Choosing moments to bound the energy of a seven-site cluster with 12 bonds in the attractive Hubbard model

The seven sites have one orbital each, and the 12 bonds are 1–2–3–4–5–6, 1–5, 2–5, 2–6, 2–7, 3–5, 3–7 and 5–7. The Hamiltonian is H = −t Σ hᵢⱼ + U Σ nᵢ↑nᵢ↓, where hᵢⱼ = Σσ (c†ᵢσ cⱼσ + h.c.) hops along a bond. Here t = 1 and U = −2, so energies are in units of t.

E₀ is the lowest energy of this finite lattice model with seven electrons. Which of 10 families of constraints raise a lower bound on it most cheaply?

Bounds are rounded outwards (lower ones down, upper ones up), and in the table of candidates, shares between 1.5% and 2% are rounded down. Unless stated otherwise, gaps and percentages come from the printed numbers.

The one-electron levels are −3.855, −0.798, −0.180, 0, 1, 1.665 and 2.167, so seven free electrons leave an open shell, with one in the orbital at 0, at a total of −9.67. With the interaction, the best determinant found gives E₀ ≤ −13.489, and a Lanczos vector of spin 1/2 over 1225 determinants gives E₀ ≤ −13.685. Their difference, 0.196, serves as the correlation energy.

A ground state chosen with total Sᶻ = ½ makes the matrix ⟨A†B⟩ positive semidefinite for A, B in any list of operators, and has ⟨A†(Σnᵢ − 7)⟩ = ⟨A†(Sᶻ − ½)⟩ = 0, so the least ⟨H⟩ under these conditions is a lower bound. The first list has 1, cᵢσ, nᵢ, nᵢ↑nᵢ↓, cᵢ↑cᵢ↓, the spins Sᵢ and their adjoints. Averaging over the symmetry (1↔6) leaves 223 unknown moments, and the bound is −15.666, which up to rounding is the free value plus U for three pairs. No state has the optimal moments found. They make site 5 empty, single and double with probabilities p₀ = 0.657, p₁ = 0.000 and p₂ = 0.343, for which Cauchy–Schwarz limits √(⟨h₁₅⟩² + ⟨h₂₅⟩² + ⟨h₃₅⟩² + ⟨h₄₅⟩² + ⟨h₅₆⟩² + ⟨h₅₇⟩²) to √(8p₁)(√p₀ + √p₂) = 0.00, yet they have √(0.830² + 0.782² + 0.677² + 1.074² + 0.830² + 0.085²) = 1.90.

At site 7 the equations of motion are
  [c₇↑, H] = −c₂↑ − c₃↑ − c₅↑ − 2n₇↓c₇↑,
  [n₇↓c₇↑, H] = −2n₇↓c₇↑ − (n₇↓c₂↑ − S⁻₇c₂↓ + c†₂↓c₇↑c₇↓) − (n₇↓c₃↑ − S⁻₇c₃↓ + c†₃↓c₇↑c₇↓) − (n₇↓c₅↑ − S⁻₇c₅↓ + c†₅↓c₇↑c₇↓).
They suggest some of these 10 candidates, each taken together with adjoints, spin-rotated images and i ↔ j:
- Hubbard operators: nᵢ↓cᵢ↑ on the 7 sites
- spin-flip hops: c†ᵢ↑cⱼ↓ on the 12 bonds
- triplet pairs: cᵢ↑cⱼ↑ on the 12 bonds
- spin-dressed electrons: Sᶻᵢcⱼ↑ + S⁻ᵢcⱼ↓ on the 12 bonds
- pair-dressed holes: c†ⱼ↓cᵢ↑cᵢ↓ on the 12 bonds
- spin-3/2 operators: S⁺ᵢcⱼ↓ on the 12 bonds
- exchange operators: Sᵢ·Sⱼ on the 12 bonds
- distant spin dressings: Sᶻᵢcₖ↑ + S⁻ᵢcₖ↓ on the 9 pairs i, k two bonds apart
- two-site density matrices: ρ ⪰ 0 on the 12 bonds
- three-site density matrices: ρ ⪰ 0 on the 23 connected triples

Each round tries every candidate left. The table gives the share of the remaining gap that it closes, and in brackets the moments that it adds. Of those that close at least 2% and a third of the round's largest share, the best per added moment is kept. A row ends when its family is kept, and too large means over 3500 moments. Nothing tried in round 5 reaches 2%, so we stop there. Figures for sets whose bounds aren't printed use unrounded values.

candidate | round 1 | round 2 | round 3 | round 4 | round 5
Hubbard operators | 83% (94)
spin-flip hops | 50% (481) | 0.5% (441) | 2% (409) | 2% (297) | 0.2% (244)
triplet pairs | 0% (206) | 0% (186) | 0% (186) | 0% (186) | 0% (157)
spin-dressed electrons | 50% (601) | 29% (673) | 46% (1029)
pair-dressed holes | 0% (478) | 39% (606) | 37% (944) | 45% (1107) | too large
spin-3/2 operators | 1.7% (880) | 6% (962) | 8% (1326) | 35% (791)
exchange operators | 0% (156) | 0% (156) | 0% (152) | 1% (72) | 1% (72)
distant spin dressings | 5% (288) | 22% (341)
two-site density matrices | 32% (60) | 6% (0) | 5% (0) | 1% (0) | 0% (0)
three-site density matrices | 69% (2761) | 53% (2667) | 48% (2587) | too large | too large

round | added | moments | largest block | seconds for the kept set | E₀ ≥ | gap/correlation energy
1 | Hubbard operators | 317 | 17 | 0.08 | −14.019 | 170%
2 | distant spin dressings | 658 | 23 | 0.3 | −13.946 | 133%
3 | spin-dressed electrons | 1687 | 43 | 2.7 | −13.825 | 71%
4 | spin-3/2 operators | 2478 | 63 | 26 | −13.776 | 46%

The pair-dressed holes work together with the Hubbard operators: they raise the bound by under 0.001 in round 1, but by 0.131 in round 2. Once the Hubbard operators are in, the gain from three-site density matrices falls from 1.361 to 0.178. Leaving one family out of the final set multiplies its gap by 3.4 (Hubbard operators), 1.47 (distant spin dressings), 2.7 (spin-dressed electrons) and 1.54 (spin-3/2 operators).

Here are some uncertified moments of the optima found, beside the symmetry-averaged trial state's. Spin correlations are left out where the energy needn't fix them yet.

moment | round 1 | round 2 | round 4 | trial state
⟨n₁⟩ | 1.315 | 1.362 | 1.484 | 1.649
⟨n₂⟩ | 0.738 | 0.723 | 0.674 | 0.637
⟨n₃⟩ | 0.840 | 0.827 | 0.780 | 0.735
⟨n₄⟩ | 1.205 | 1.214 | 1.190 | 1.145
⟨n₅⟩ | 0.675 | 0.654 | 0.600 | 0.553
⟨n₁↑n₁↓⟩ | 0.550 | 0.561 | 0.616 | 0.704
⟨n₂↑n₂↓⟩ | 0.202 | 0.188 | 0.153 | 0.127
⟨n₃↑n₃↓⟩ | 0.240 | 0.237 | 0.204 | 0.170
⟨n₄↑n₄↓⟩ | 0.446 | 0.444 | 0.411 | 0.358
⟨n₅↑n₅↓⟩ | 0.172 | 0.170 | 0.119 | 0.095
⟨h₁₂⟩ | 0.817 | 0.811 | 0.812 | 0.817
⟨h₁₅⟩ | 0.742 | 0.728 | 0.696 | 0.660
⟨h₂₃⟩ | 0.454 | 0.429 | 0.417 | 0.435
⟨h₂₅⟩ | 0.707 | 0.732 | 0.797 | 0.795
⟨h₂₇⟩ | 0.806 | 0.845 | 0.822 | 0.825
⟨S₁·S₂⟩ | – | – | −0.045 | −0.052
⟨S₁·S₅⟩ | – | – | −0.035 | −0.037
⟨S₂·S₃⟩ | – | – | −0.012 | −0.017
⟨S₂·S₅⟩ | – | – | −0.052 | −0.051

The mean occupations per one-electron orbital, each rounded on its own, are:

level | round 1 | round 2 | round 4 | trial state
−3.855 | 1.990 | 1.988 | 1.983 | 1.978
−0.798 | 1.920 | 1.928 | 1.925 | 1.945
−0.180 | 1.389 | 1.325 | 1.212 | 0.994
0.000 | 1.387 | 1.482 | 1.690 | 1.978
1.000 | 0.204 | 0.149 | 0.077 | 0.017
1.665 | 0.064 | 0.076 | 0.053 | 0.036
2.167 | 0.047 | 0.052 | 0.060 | 0.052

With the multipliers checked in interval arithmetic, the families kept give −13.776 ≤ E₀ ≤ −13.685. For other values of U, here is the bracket with the first list and Hubbard operators, and the share of it that one more family closes. Families that would need 1800 moments or more in the original model are left out.

U | −8 | 1 | 2 | 4 | 8 | 16
E₀ ≤ | −29.138 | −8.062 | −6.693 | −4.674 | −2.771 | −1.488
E₀ ≥ | −30.320 | −8.180 | −7.123 | −5.708 | −4.073 | −2.512
spin-flip hops | 1% | 0% | 0% | 0% | 0% | 0%
triplet pairs | 0% | 0% | 0% | 0% | 0% | 0%
spin-dressed electrons | 15% | 64% | 66% | 65% | 75% | 84%
pair-dressed holes | 34% | 25% | 17% | 9% | 6% | 5%
spin-3/2 operators | 11% | 5% | 3% | 1% | 1% | 1%
exchange operators | 0% | 0% | 0% | 0% | 0% | 0%
distant spin dressings | 8% | 40% | 35% | 23% | 14% | 7%
two-site density matrices | 15% | 0% | 0.2% | 4% | 12% | 20%